Stability against breakup of a biexciton with hole masses 5 and 1 and electron mass 10 in a plane

Four point charges move in a continuous plane, with H = Σ pᵢ²/2mᵢ + Σᵢ<ⱼ qᵢqⱼ/rᵢⱼ and ħ = 1. Particles 1 to 4 have charges −1, −1, +1, +1 and masses 10, 10, 5, 1. E is the bottom of the spectrum, at zero total momentum, with identical particles symmetric in space. Labels such as 13 name groups of particles. Is there a bound state, and by how much?

All bounds are rounded outwards (lower ones down, upper ones up), with T and the required −V rounded up. Percentages come from the printed numbers and, except the first trial function's, are rounded down.

By the HVZ theorem the continuum starts at the lowest breakup into two fragments. A trial energy proves binding only against lower bounds on those. A fragment with no attraction counts as 0, and a pair with attraction −g/r and ν = 1/mᵢ + 1/mⱼ has −2g²/ν. Triples are bounded below by a verified local energy (Barta) or by their pairs. Upper bounds come from Gaussians or from their own breakups. Rounded outwards:
13, 23: g = 1, ν = 0.3, energy [−6.6667, −6.6666]
14, 24: g = 1, ν = 1.1, energy [−1.8182, −1.8181]
123: [−7.6577, −7.5908], at least 13% below its pair 13
124: [−2.2270, −2.2099], at least 21% below its pair 14
134, 234: [−6.6825, −6.6666], not shown to be below its pair 13

The breakups, up to symmetry, are:
fragments | their charges | energy
13 + 24 | 0, 0 | [−8.4849, −8.4847]
123 + 4 | −1, +1 | [−7.6577, −7.5908]
134 + 2 | +1, −1 | [−6.6825, −6.6666]
124 + 3 | −1, +1 | [−2.2270, −2.2099]
12 + 34 | −2, +2 | 0
The lowest is 13 + 24.

A first trial function is exp(−Σ aᵢⱼrᵢⱼ²), with a₁₃ = a₂₃ = 7.4, a₁₄ = a₂₄ = 0.60 and the rest zero. Its kinetic energy is Σaν ≈ (2 × 7.4 × 0.3 + 2 × 0.60 × 1.1) ≈ 5.76. Each ⟨1/r⟩ is √(2π/Ω), where Ω is the pair's resistance in a network of conductances aᵢⱼ: Ω₁₂ = 0.2500, Ω₁₃ = Ω₂₃ = 0.1301, Ω₁₄ = Ω₂₄ = 0.8958, Ω₃₄ = 0.9009. The potential energy is 5.013 − 2 × 6.949 − 2 × 2.648 + 2.641 ≈ −11.54. The total, about −5.78, is 32% short of −8.4849.

Sums of such Gaussians, symmetrized and with every aᵢⱼ locally optimized as a random search adds terms, under a growing cap on their widths, give in ball arithmetic the upper bounds U. Margins are relative, and rounded down.
Gaussians | U | margin below −8.4849 | seconds
1 | −7.17 | −15.5% | 0.02
3 | −8.60 | 1.35% | 0.07
8 | −9.28 | 9.37% | 0.3
20 | −9.4545 | 11.4% | 0.9
60 | −9.4920 | 11.8% | 2.7
200 | −9.4950 | 11.9% | 13

U first passes −8.4849 with three Gaussians. The system is bound, by at least 1.01. A separate splitting of H into triples gives E ≥ −10.736, so the binding energy is at most 2.26.

In the last trial state (⟨1/r⟩ is rounded so as to raise the energy, and ⟨r⟩ is uncertified):
pairs | qᵢqⱼ | ⟨1/r⟩ | ⟨r⟩ | ⟨r⟩ of the pair alone
12 | +1 | 4.2912 | 0.340 | –
13, 23 | −1 | 9.7048 | 0.233 | 0.150
14, 24 | −1 | 3.3303 | 0.571 | 0.550
34 | +1 | 2.7892 | 0.605 | –
Its potential energy is thus V ≤ −18.989, and its kinetic energy is found to be T ≤ 14.632/m₁ + 14.632/m₂ + 23.954/m₃ + 1.7781/m₄. For other masses the same state, best dilated, gives E ≤ −V²/(4T). That proves binding if it's below each breakup whose fragments don't have opposite charges, since a 1/r tail binds any that do. For example:
change | T | E ≤ | those breakups ≥ | verdict
m₁ × 0.8 | 9.8611 | −9.141 | −8.445 (14 + 23) | bound
m₁ × 1.25 | 9.2027 | −9.795 | −8.962 (13 + 24) | bound
m₃ × 0.8 | 10.693 | −8.430 | −7.533 (13 + 24) | bound
m₃ × 1.25 | 8.5372 | −10.559 | −9.511 (13 + 24) | bound
m₄ × 0.8 | 9.9399 | −9.069 | −8.149 (13 + 24) | bound
m₄ × 1.25 | 9.1397 | −9.863 | −8.889 (13 + 24) | bound
m₁ and m₂ × 0.8 | 10.227 | −8.814 | −7.932 (13 + 24) | bound
m₁ and m₂ × 1.25 | 8.9101 | −10.117 | −8.995 (13 + 24) | bound
At the original masses it's enough that −V ≥ 17.952 > √(4 × 9.4953 × 8.4849). The repulsions add up to at most 7.081 and can only raise thresholds, so they could all be 14% stronger.